Anticommutation bounds for the Kitaev–Ising model on a pair of butterflies linked at the wing tips

With Pauli matrices X, Y, Z on 8 sites, H is the sum of
−ZᵢZⱼ − 4XᵢXⱼ on i–j = 1–4, 2–3, 5–8, 6–7
−ZᵢZⱼ − 4YᵢYⱼ on i–j = 1–2, 3–7, 4–8, 5–6
−5ZᵢZⱼ on i–j = 1–3, 2–4, 5–7, 6–8
Bound its lowest eigenvalue E₀.

Bounds, including those on the stars' eigenvalues, are rounded outwards (lower ones down, upper ones up). Percentages come from the printed bounds.

The 20 terms alone give E₀ ≥ −8×1 − 8×4 − 4×5 = −60. If strings P anticommute in pairs, (Σ cP)² = Σ c². Split H into such groups, and add up their minima:
  −4X₁X₄ − 4Y₄Y₈ − 5Z₂Z₄ ≥ −√57
  −4X₂X₃ − 4Y₁Y₂ − 5Z₁Z₃ ≥ −√57
  −4X₅X₈ − 4Y₅Y₆ − 5Z₆Z₈ ≥ −√57
  −4X₆X₇ − 4Y₃Y₇ − 5Z₅Z₇ ≥ −√57
  the 8 terms left, one by one, ≥ −8
So E₀ ≥ −8×1 − 4×√57 ≥ −38.200.

Or split H into stars, each with half of each of one site's bonds. Their lowest eigenvalues are at least −4.624 for {1…8}, so E₀ ≥ −36.992.

From above, take a stabilizer state with Z₁Z₄ = Z₂Z₃ = Z₅Z₈ = Z₆Z₇ = Z₁Z₂ = Z₃Z₇ = Z₄Z₈ = +1. Then Z₅Z₆ = Z₁Z₄·Z₂Z₃·Z₅Z₈·Z₆Z₇·Z₁Z₂·Z₃Z₇·Z₄Z₈ = +1, Z₁Z₃ = Z₂Z₃·Z₁Z₂ = +1, Z₂Z₄ = Z₁Z₄·Z₁Z₂ = +1, Z₅Z₇ = Z₁Z₄·Z₂Z₃·Z₅Z₈·Z₁Z₂·Z₃Z₇·Z₄Z₈ = +1 and Z₆Z₈ = Z₁Z₄·Z₂Z₃·Z₆Z₇·Z₁Z₂·Z₃Z₇·Z₄Z₈ = +1. The other 8 terms average 0, as each anticommutes with one of these (X₁X₄ with Z₁Z₂, X₂X₃ with Z₁Z₂, X₅X₈ with Z₄Z₈, X₆X₇ with Z₃Z₇, Y₁Y₂ with Z₁Z₄, Y₃Y₇ with Z₂Z₃, Y₄Y₈ with Z₁Z₄, Y₅Y₆ with Z₅Z₈). So E₀ ≤ −4×5 − 8×1 = −28.

Diagonalization certifies −34.28121 ≤ E₀ ≤ −34.28120. Relative to that upper bound, the groups are 11% off, the stars 7.9% and the stabilizer state 18%. A moment bound minimizes ⟨H⟩ requiring only ⟨O†O⟩ ≥ 0, for O in the span of 1 and:
  the 24 single Paulis (30 moments after symmetry): no gain over −60
  the 20 terms, knowing only which anticommute (Lovász): E₀ ≥ −37.074, 8.1% off
  the terms, with their true products (50 moments): E₀ ≥ −37.015, 8.0% off
  + all strings on a site or bond (276 moments, 0.1 s): E₀ ≥ −35.075, 2.3% off
  + products of touching terms (400 moments, 0.4 s): E₀ ≥ −34.296, 0.043% off
  + products of any two terms (733 moments, 4 s): E₀ ≥ −34.2813, <0.001% off

Uncertified means of each type of term:
term | Lovász | last relaxation | a ground state
ZZ on 1–4, 2–3, 5–8, … | 0.870 | 0.889 | 0.889
XX | 0.493 | 0.460 | 0.460
ZZ on 1–2, 3–7, 4–8, … | 0.870 | 0.728 | 0.728
YY | 0.493 | 0.342 | 0.342
ZZ on 1–3, 2–4, 5–7, … | 0.717 | 0.749 | 0.749